A particle in a wavy disc with the harmonics 1 and 2

A hard wall follows (0.8ρ cos t, ρ sin t), with ρ = 1 + 0.4 cos t − 0.1 cos 2t. Bound the lowest eigenvalue λ of the continuum −∇² inside.

Bounds, including those on the sums u and v, are rounded outwards (lower ones down, upper ones up). Percentages come from the printed bounds.

The area is 0.868π, so Faber–Krahn gives λ ≥ 6.662. In polar coordinates, these two sums solve −∇²ψ = k²ψ exactly, for k = 2.65 and 2.8:

u = J₀(2.65r) + 1.1 J₁(2.65r) cos θ − 0.59 J₂(2.65r) cos 2θ − 0.06 J₃(2.65r) cos 3θ
v = J₀(2.8r) + 1.4 J₁(2.8r) cos θ − 0.53 J₂(2.8r) cos 2θ − 0.14 J₃(2.8r) cos 3θ

Along the part of the wall that symmetry doesn't repeat, with each term rounded to four decimals and left out if that gives zero:

t | r, θ | u on the wall | v on the wall
0° | 1.040, 0.0° | −0.1667 + 0.4665 − 0.2799 − 0.0159 = 0.0040 | −0.2288 + 0.5196 − 0.2564 − 0.0411 = −0.0067
15° | 1.059, 18.5° | −0.1879 + 0.4249 − 0.2252 − 0.0093 = 0.0025 | −0.2482 + 0.4669 − 0.2054 − 0.0240 = −0.0107
30° | 1.108, 35.8° | −0.2373 + 0.3236 − 0.0901 + 0.0054 = 0.0016 | −0.2925 + 0.3410 − 0.0812 + 0.0137 = −0.0190
45° | 1.162, 51.3° | −0.2855 + 0.2125 + 0.0630 + 0.0174 = 0.0074 | −0.3334 + 0.2099 + 0.0560 + 0.0442 = −0.0233
60° | 1.192, 65.2° | −0.3094 + 0.1279 + 0.1855 + 0.0194 = 0.0234 | −0.3525 + 0.1201 + 0.1633 + 0.0492 = −0.0199
75° | 1.176, 77.9° | −0.2967 + 0.0680 + 0.2615 + 0.0117 = 0.0445 | −0.3425 + 0.0657 + 0.2314 + 0.0296 = −0.0158
90° | 1.100, 90.0° | −0.2299 + 0.2855 = 0.0556 | −0.2860 + 0.2578 = −0.0282
105° | 0.971, 102.1° | −0.0843 − 0.1102 + 0.2453 − 0.0082 = 0.0426 | −0.1509 − 0.1278 + 0.2279 − 0.0214 = −0.0722
120° | 0.811, 114.8° | 0.1390 − 0.2596 + 0.1472 − 0.0089 = 0.0177 | 0.0716 − 0.3199 + 0.1404 − 0.0236 = −0.1315
135° | 0.649, 128.7° | 0.3859 − 0.3978 + 0.0372 − 0.0047 = 0.0206 | 0.3293 − 0.5088 + 0.0361 − 0.0128 = −0.1562
150° | 0.516, 144.2° | 0.5848 − 0.4779 − 0.0370 − 0.0009 = 0.0690 | 0.5429 − 0.6238 − 0.0364 − 0.0023 = −0.1196
165° | 0.429, 161.5° | 0.7014 − 0.5025 − 0.0684 + 0.0010 = 0.1315 | 0.6698 − 0.6624 − 0.0677 + 0.0026 = −0.0577
180° | 0.400, 180.0° | 0.7382 − 0.5049 − 0.0754 + 0.0014 = 0.1593 | 0.7101 − 0.6673 − 0.0748 + 0.0038 = −0.0282

A fine grid with a bound on the second derivative proves u ≥ 0.0013 and v ≤ −0.0065 on the whole wall. As v(0) = 1, a nodal domain of v lies inside, so λ ≤ 2.8² = 7.84. If u were negative somewhere inside, that nodal domain would have the level 2.65², and so by Faber–Krahn an area of at least 0.8235π. For r ≤ 0.25, |Jₘ(x)| ≤ (x/2)ᵐ/m! gives u ≥ J₀(0.6625) − 0.398 > 0. The remaining area 0.8055π is too small. So u is positive, and by Barta λ ≥ 2.65² = 7.0225. Linear programs for the coefficients, which must leave a margin for the gaps in the grid, give:

highest order | lower | upper | gap/upper | time
0 | 4.06 | none found | – | 0.2 s
1 | 4.77 | 9.59 | 50% | 0.4 s
2 | 7.06 | 7.76 | 9.0% | 0.4 s
4 | 7.15 | 7.60 | 5.9% | 0.5 s
7 | 7.27 | 7.46 | 2.5% | 0.8 s
11 | 7.325 | 7.403 | 1.1% | 1.2 s
17 | 7.336 | 7.391 | 0.74% | 1.8 s

The best lower bound, 7.336, beats Faber–Krahn by 10%.